Delsarte–Yudin bounds for 24 axes on ℝP³ with the flat-topped repulsion exp(−(r/0.8)⁴)

N = 24 undirected axes in ℝ⁴ act as classical particles. Two at an angle θ have the distance r = sin θ. (As unit quaternions they are orientations of a rigid body, and θ is half the rotation angle.) The energy E sums exp(−(r/0.8)⁴) over all 276 pairs, and E₀ is its minimum. Particles may coincide.

Bounds are rounded outwards (lower ones down, upper ones up). Gaps and the slack on the trial come from the printed bounds.

Write exp(−(r/0.8)⁴) as f(t), with t = cos²θ. The zonal polynomials of ℝP³ are P₁ = (4t − 1)/3, P₂ = (16t² − 12t + 1)/5, P₃ = (64t³ − 80t² + 24t − 1)/7, P₄ = (256t⁴ − 448t³ + 240t² − 40t + 1)/9, P₅ = (1024t⁵ − 2304t⁴ + 1792t³ − 560t² + 60t − 1)/11, … By the addition theorem, each structure factor S_k = 1 + (1/12) Σ_pairs P_k(t) is a sum of squares. For h = Σ c_k P_k,
E = 288 c₀ − 12 h(1) + Σ_pairs (f − h) + 12 Σ_(k≥1) c_k S_k,
so E₀ ≥ 288 c₀ − 12 h(1) if h ≤ f and c₁, c₂, … ≥ 0. Numerically f = 0.299 + 0.757 P₁ + 0.123 P₂ − 0.146 P₃ − 0.0441 P₄ + 0.00769 P₅ + 0.00412 P₆ + … The negative P₃ term rules out h = f.

Linear programs find h, and interval arithmetic proves h ≤ f. The dual optimum (uncertified) gives a particle w partners at each contact point t, and its first negative S_k shows the least degree worth trying next.
degree | t (w) with w ≥ 0.01 | f(t) | lower bound | next S_k ≤ −0.002 (k ≤ 20) | seconds
1 | 0.217 (23) | 0.224 | 61.87 | S₂ = −2.9 | 0.02
2 | 0.167 (21.6), 1 (1.4) | 0.184, 1 | 64.368 | – | 0.02

The best of 300 descents puts the particles on 10 sites, to within r = 0.02: 4 sites holding 3 and 6 sites holding 2. Pairs of sites lie at t = 0.004 (×3), 1/9 (×6), 0.178 (×24), 0.218 (×12). Its S_k start 0.012, 0.38, 5.4, 0.84, 2.5, 3.6. Its verified energy gives 64.368 ≤ E₀ ≤ 65.331. Random positions average 82.55, so the correlation energy (the amount that the upper bound saves) is 17.22. Relative to the correlation energy, the gap is 20% at degree 1 and 5.6% at 2.

A short certificate is exactly
h = 0.265 + 0.647 P₁ + 0.087 P₂,
with h ≤ f proved on 8 subintervals. It has h(1) = 0.999 against f(1) = 1, so E₀ ≥ 64.332. Its slack on the trial is 0.999. From unrounded values, the S_k supply 48.7% of that, including S₁ (9.3%) and S₂ (39.4%). The table shares out the rest, assigning the trial's pairs to the nearest local minimum of f − h.
t | P₁, P₂ | f | h | pairs | share of slack
0.167 | −0.111, −0.112 | 0.1838 | 0.1837 | 258 | 49.5%
1 | 1, 1 | 1.0000 | 0.9990 | 18 | 1.8%

The same h gives E₀ ≥ 0.1325N² − 0.4995N for every N.
N | lower | trial's sites × occupancy | upper
22 | 53.141 | 2×3 + 8×2 | 53.986
23 | 58.604 | 3×3 + 7×2 | 59.598
24 | 64.332 | 4×3 + 6×2 | 65.331
25 | 70.32 | 5×3 + 5×2 | 71.43
26 | 76.58 | 6×3 + 4×2 | 77.62

Must particles come close? If all pairs have r ≥ r₀, h ≤ f is only needed there, and degree 20 gives E ≥ 64.419 for r₀ = 0.05, E ≥ 64.573 for r₀ = 0.1 and E ≥ 65.495 for r₀ = 0.2. The last exceeds the upper bound, so every ground state has a pair with r < 0.2.